Weighted cluster bounds for the extended Hubbard model on the ladder with unequal legs at n = 3/4

Spin-½ electrons move on an infinite one-dimensional lattice with sites A and B in each cell. Each cell's bonds, with the far end's cell offset in brackets, are of three types:
  α (one leg): A–A(1), with t = 1, V = 2
  β (the other leg): B–B(1), with t = 0.5, V = 1
  γ (rungs): A–B, with t = 0.5, V = 1
Each site has three bonds.

  H = Σ_bonds [−t T_ij + V n_i n_j] + Σ_sites U d_i,

with T_ij = Σ_σ (c†_iσ c_jσ + h.c.), n_i = n_i↑ + n_i↓ and d_i = n_i↑ n_i↓. Here U = 16. There are n = 3/4 electrons per site, or 3/2 per cell, and e is the ground-state energy per site. How well do clusters of 2 to 8 sites bound e from below?

Bounds are rounded outwards (lower ones down, upper ones up), and levels are rounded down unless marked “about”. Unless stated otherwise, gaps and percentages come from the printed numbers.

Single bonds. Sharing each site's terms equally among its bonds writes H − μ Σ n_i, with μ = 4, as a sum of two-site operators h.
  α, 1 per cell (1 = A, 2 = A): h = −T_12 + 2 n_1 n_2 + (16/3)(d_1 + d_2) − (4/3)(n_1 + n_2). With N = 0 to 4 electrons the lowest levels are 0, −7/3, 1 − (1/3)√61 ≥ −1.6035, 13/3 and 40/3.
  β, 1 per cell (1 = B, 2 = B): h = −0.5 T_12 + n_1 n_2 + (16/3)(d_1 + d_2) − (4/3)(n_1 + n_2). The levels are 0, −11/6, 0.5 − (1/6)√205 ≥ −1.8864, 17/6 and 28/3.
  γ, 1 per cell (1 = A, 2 = B): the same h as β.
A cell has ⟨Σ n_i⟩ = 1.5, so e ≥ [−2.3334 − 1.8864 − 1.8864 + 4 × 1.5]/2 = −0.0531.

Upper bounds come from trial states. Uncorrelated sites, filled at random so as to minimize just the on-site terms, have energy 1.125. A Hartree–Fock state in a doubled cell (local spins up to 0.50, a net spin of 0.13 per site, densities that differ by up to 0.49 on equivalent sites) gives e ≤ 0.5210. Matrix-product states of bond dimension 16, 40 and 100 give e ≤ 0.4837, 0.4731 and 0.4703. A gap is the distance from a lower bound to 0.4703, relative to the energy 1.125 − 0.4703 = 0.6547 gained over the uncorrelated sites.

Anderson's clusters. Averaging a ground state over the lattice's symmetries keeps its energy and gives equivalent terms equal means. So if a cluster operator h has the same total coefficient, for each type of term, as one cell of H − μ Σ n_i, then 2e − 1.5μ = ⟨h⟩, which is at least the lowest level λ of h over all sectors of particle number and Sᶻ. Each bound has its own best μ, and a cluster's means refer to a mixture of the lowest states of h with the right density. Several clusters (I, II, …) may share h, and then their λ add. In equal sharing, each of them counts once for every symmetric copy that it has per cell. The table gives the lower bound on e when each total is shared equally, and when the shares are optimized. Sites are named by position, so B1 is site B of cell 1.
row | sites | shape | bonds | largest sector | equal weights | optimized | gap | seconds
(a) | A0 B0 A1; A0 B0 B1 | path; path | 1α 1γ; 1β 1γ | 9 | −0.1886 | 0.1154 | 54% | 0.2
(b) | A0 B0 A1 B1 | 4-ring | 1α 1β 2γ | 36 | 0.1563 | 0.1563 | 48% | <0.1
(c) | A0 B0 A1 B1 A2 | 4-ring, one dangling site | 2α 1β 2γ | 100 | 0.1827 | 0.3396 | 20% | 0.2
(d) | A0 B0 A1 B1 A2 B2 | two 4-rings | 2α 2β 3γ | 400 | 0.2452 | 0.3746 | 15% | 0.4
(e) | A0 B0 A1 B1 A2 B2 A3 | two 4-rings, one dangling site | 3α 2β 3γ | 1225 | 0.2872 | 0.3993 | 11% | 3
(f) | A0 B0 A1 B1 A2 B2 A3 B3 | three 4-rings | 3α 3β 4γ | 4900 | 0.3371 | 0.4058 | 9.9% | 10
Optimized, (c) with 5 sites beats every equal-weight row.

Number the sites as listed, from 1. Row (a) has bonds α 13, γ 12 in I and β 23, γ 12 in II. Its optimized weights, at μ = 5.52, round to
  h on I = −T_13 − 0.09 T_12 + 7.33 d_1 + 5.74 d_3 + 0.68 d_2 + 2 n_1 n_3 + 0.51 n_1 n_2 − 2.74 n_1 − 2.21 n_3 − 0.8 n_2.
  h on II = −0.5 T_23 − 0.41 T_12 + 2.93 d_1 + 9.86 d_2 + 5.46 d_3 + n_2 n_3 + 0.49 n_1 n_2 − 0.57 n_1 − 3.19 n_2 − 1.53 n_3.
With 0, 1, 2, … electrons the lowest levels are about 0.00, −3.51, −4.043, −4.041, −3.65, 2.28, 12.29 on I; 0.00, −3.38, −4.006, −4.007, −1.14, 3.89, 13.63 on II. The proved minima give e ≥ [−4.0431 − 4.0070 + 5.52 × 1.5]/2 ≥ 0.1149. A separate certificate, not shown, has less rounded coefficients, and its own minima over all particle numbers give 0.1154.

Row (c) has bonds α 13 35, β 24, γ 12 34. Its optimized weights, at μ = 3.67, round to
  h = −0.44 T_13 − 0.56 T_35 − 0.5 T_24 − 0.2 T_12 − 0.3 T_34 + 3.62 d_1 + 9.54 d_3 + 2.84 d_5 + 7.85 d_2 + 8.15 d_4 + 1.39 n_1 n_3 + 0.61 n_3 n_5 + n_2 n_4 + 0.14 n_1 n_2 + 0.86 n_3 n_4 − 1.07 n_1 − 2.32 n_3 − 0.28 n_5 − 1.56 n_2 − 2.11 n_4.
The levels are about 0.00, −2.78, −4.65, −4.828, −4.824, −3.92, −0.71, 3.67, 11.01, 20.29, 33.32. The proved minimum gives e ≥ [−4.8282 + 3.67 × 1.5]/2 = 0.3384. A separate certificate with less rounded coefficients gives 0.3396.

Row (d) has bonds α 13 35, β 24 46, γ 12 34 56. Its optimized weights, at μ = 3.7, round to
  h = −(T_13 + T_35)/2 − 0.5(T_24 + T_46)/2 − 0.24(T_12 + T_56)/2 − 0.26 T_34 + 6.53(d_1 + d_5)/2 + 9.47 d_3 + 8.64(d_2 + d_6)/2 + 7.36 d_4 + 2(n_1 n_3 + n_3 n_5)/2 + (n_2 n_4 + n_4 n_6)/2 + 0.07(n_1 n_2 + n_5 n_6)/2 + 0.93 n_3 n_4 − 1.31(n_1 + n_5)/2 − 2.39 n_3 − 1.52(n_2 + n_6)/2 − 2.18 n_4.
The levels are about 0.00, −2.76, −4.26, −4.67, −4.801, −4.800, −3.90, −0.54, 3.54, 7.68, 12.00, 20.18, 33.20. The proved minimum gives e ≥ [−4.8010 + 3.7 × 1.5]/2 = 0.3745. A separate certificate with less rounded coefficients gives 0.3746.

Row (e) has bonds α 13 35 57, β 24 46, γ 12 34 56. In its certificate, at μ = 3.96, h is the sum over rows of the coefficient times the average of the operators.
operators | equal share | mean at equal shares (uncertified) | optimized coefficient, rounded
T_ij on α bonds, total −1:
  T_13 | 1/3 | 0.80 | −0.22
  T_35 | 1/3 | 0.60 | −0.61
  T_57 | 1/3 | 0.63 | −0.17
T_ij on β bonds, total −0.5:
  T_24 | 1/2 | 0.41 | −0.27
  T_46 | 1/2 | 0.46 | −0.23
T_ij on γ bonds, total −0.5:
  T_12 | 1/3 | 0.25 | −0.11
  T_34 | 1/3 | 0.49 | −0.24
  T_56 | 1/3 | 0.35 | −0.15
d_i on A, total 16:
  d_1 | 1/4 | 0.003 | 1.34
  d_3 | 1/4 | 0.01 | 7.14
  d_5 | 1/4 | 0.004 | 6.42
  d_7 | 1/4 | 0.003 | 1.1
d_i on B, total 16:
  d_2 | 1/3 | 0.004 | 3.8
  d_4 | 1/3 | 0.005 | 7.53
  d_6 | 1/3 | 0.005 | 4.67
n_i n_j on α bonds, total 2:
  n_1 n_3 | 1/3 | 0.27 | 0.71
  n_3 n_5 | 1/3 | 0.08 | 0.56
  n_5 n_7 | 1/3 | 0.22 | 0.73
n_i n_j on β bonds, total 1:
  n_2 n_4 | 1/2 | 0.69 | 0.01
  n_4 n_6 | 1/2 | 0.69 | 0.99
n_i n_j on γ bonds, total 1:
  n_1 n_2 | 1/3 | 0.66 | −0.44
  n_3 n_4 | 1/3 | 0.35 | 0.79
  n_5 n_6 | 1/3 | 0.28 | 0.65
n_i on A, total −3.96:
  n_1 | 1/4 | 0.71 | −0.14
  n_3 | 1/4 | 0.55 | −1.71
  n_5 | 1/4 | 0.33 | −1.55
  n_7 | 1/4 | 0.89 | −0.56
n_i on B, total −3.96:
  n_2 | 1/3 | 0.94 | 0.03
  n_4 | 1/3 | 0.75 | −2.25
  n_6 | 1/3 | 0.95 | −1.74
The levels are about 0.00, −2.53, −4.40, −4.85, −5.142, −5.141, −5.143, −4.53, −3.22, −1.53, 1.46, 6.05, 13.76, 22.23, 32.16. The proved minimum gives e ≥ [−5.1427 + 3.96 × 1.5]/2 ≥ 0.3986. A separate certificate with less rounded coefficients gives 0.3993. Equal weights let ⟨n_7⟩ exceed ⟨n_5⟩ by 0.56, and the optimum brings both to about 0.56.

Reweighting (e) gains 0.1121, or 61% of its gap at equal weights. By the unrounded bounds of separate runs, reweighting only n_i gives 69% of that gain, only n_i n_j gives 45%, only T_ij gives 4% and only d_i gives 1%. Reweighting all but n_i gives 69%, all but n_i n_j gives 97%, all but T_ij gives 95% and all but d_i gives 85%.

The gap 0.0710 of (e) splits among the terms of H by the difference of their uncertified means:
term | coefficient per site | mean in the bound | in the best trial state | part of the gap
T_ij on α bonds | −0.5 | 0.76487 | 0.67100 | 0.047
T_ij on β bonds | −0.25 | 0.34912 | 0.25173 | 0.024
T_ij on γ bonds | −0.25 | 0.28450 | 0.27914 | 0.001
d_i on A | 8 | 0.00444 | 0.00356 | −0.007
d_i on B | 8 | 0.00469 | 0.00293 | −0.014
n_i n_j on α bonds | 1 | 0.17474 | 0.19851 | 0.024
n_i n_j on β bonds | 0.5 | 0.87747 | 0.86671 | −0.005
n_i n_j on γ bonds | 0.5 | 0.50742 | 0.50941 | 0.001

Result: 0.4058 ≤ e ≤ 0.4703, a gap of 9.9%. The lower bound comes from row (f), by a separate certificate that is not shown. The best mean-field energy found, 0.5210, is too high by 0.0507 to 0.1152.